Randomly cut springs in a harmonic sawtooth chain: the zero-point energy

Atoms of mass 1 (A) and 2 (B) on the infinite sawtooth chain (a base chain of A sites, with a tip B joined to both ends of each base bond) have one displacement x each. An A site (1/2 of all) has 2 tip bonds and 2 base bonds, and a B site has 2 tip bonds. A bond costs ½K(x_i − x_j)², with K = 1 (tip) and 2 (base). Independently, with probability 2/3, each tip bond is removed.
Bound the quantum ground-state energy per atom, e, with ħ = 1.

Bounds and ranges, including those in percent, are rounded outwards (lower ends down, upper ends up). Gaps and other percentages come from the printed bounds.

Let ξ = 1 or 0 be the factor on a tip bond's stiffness, so that ξ_k = ⟨ξᵏ⟩ = 1/3 for every k ≥ 1. With D the force-constant matrix in mass-weighted coordinates, e = ½ tr √D per atom. This is 0.80752 to 0.80759 if every ξ = 1, and 0.45013 to 0.45017 if every ξ = 0. It is jointly concave in the ξ's and, as a trace norm, jointly convex in their square roots. By Jensen's inequality, the uniform crystal with ξ = 1/3 gives e ≤ 0.6385, and that with ξ = 1/9 = ⟨√ξ⟩² gives e ≥ 0.5510. Raising one ξ lowers D^(−1/2), and with it the slope of e in any other, so e is also concave in the probability. Two pure domains thus give e ≥ 1/3 × 0.80752 + 2/3 × 0.45013 ≥ 0.5692.

At most μ₀ = 5/6 mode per atom can have ω > 0. The moments μ_k = tr Dᵏ per atom are sums over closed walks on the springs. Staying on one has the weight K(1/m_i + 1/m_j), and stepping to another at the same atom ±K/m. Using one tip bond j times brings a factor ξ_j:
μ₁ = 2 + (3/2)ξ₁ = 5/2
μ₂ = 12 + 8ξ₁ + (9/4)ξ₂ + (5/4)ξ₁² = 140/9
μ₃ = 80 + 72ξ₁ + 18ξ₂ + 9ξ₁² + (27/8)ξ₃ + (45/8)ξ₁ξ₂ = 451/4
μ₄ = 560 + 640ξ₁ + 176ξ₂ + 128ξ₁² + 36ξ₃ + 56ξ₁ξ₂ − 8ξ₁³ + (81/16)ξ₄ + (45/4)ξ₁ξ₃ + (107/16)ξ₂² + ξ₁²ξ₂ = 187459/216

Now 2e sums ω over the modes, and μ_k sums ω²ᵏ. By Hölder's inequality, e ≤ ½√(μ₀μ₁) ≤ 0.7217 and e ≥ ½√(μ₁³/μ₂) ≥ 0.5011. Polynomials that are nonnegative for ω ≥ 0 and have no odd power beyond ω, summed over the modes, do better:
(ω − 1)²(ω − 2.5)²(ω² + 7ω + 14.75) = ω⁶ − 17ω⁴ + 138.1875ω² − 214.375ω + 92.1875 ≥ 0, so 428.75e ≤ 92.1875μ₀ + 138.1875μ₁ − 17μ₂ + μ₃, or e ≤ 0.6312.
ω(ω − 1.5)²(ω − 3)²(44ω³ + 396ω² + 1251ω + 1458) = 44ω⁸ − 1026ω⁶ + 8322.75ω⁴ − 33716.25ω² + 29524.5ω ≥ 0, so 59049e ≥ 33716.25μ₁ − 8322.75μ₂ + 1026μ₃ − 44μ₄, or e ≥ 0.5473.

Such polynomials with n double roots need the moments up to μ_2n, and the best roots are Gauss nodes. The moments are exact, from an expansion in the fluctuations of ξ with the listed number of terms.
n | μ_2n/μ_(2n−1) | terms | e ≥ | e ≤ | gap/upper bound | seconds from n − 1 to n
2 | 7.70 | 62 | 0.553 | 0.627 | 12% | 0.003
3 | 8.13 | 192 | 0.572 | 0.611 | 6.4% | 0.003
4 | 8.35 | 542 | 0.5819 | 0.6047 | 3.8% | 0.005
5 | 8.49 | 1436 | 0.5865 | 0.6021 | 2.6% | 0.008
6 | 8.59 | 3679 | 0.5888 | 0.6004 | 1.9% | 0.02
8 | 8.73 | 22308 | 0.5907 | 0.5980 | 1.2% | 0.1
10 | 8.82 | 127807 | 0.5916 | 0.5967 | 0.85% | 0.8
12 | 8.89 | 708797 | 0.5921 | 0.5959 | 0.64% | 5
14 | 8.95 | 3857067 | 0.59243 | 0.59540 | 0.50% | 28
In all, 0.59243 ≤ e ≤ 0.59540.

The random mixture lies 4.0% to 4.6% above two pure domains. At other probabilities, with n = 13:
probability | μ₁ | μ₂ | e ≥ | e ≤ | excess over domains
0.1 | 3.35 | 22.2375 | 0.78034 | 0.78216 | 1.1% to 1.4%
0.25 | 3.125 | 20.390625 | 0.73708 | 0.73992 | 2.6% to 3.1%
0.5 | 2.75 | 17.4375 | 0.6545 | 0.6600 | 4.0% to 5.0%
0.75 | 2.375 | 14.640625 | 0.55891 | 0.56137 | 3.5% to 4.1%
0.9 | 2.15 | 13.0375 | 0.49500 | 0.49628 | 1.8% to 2.2%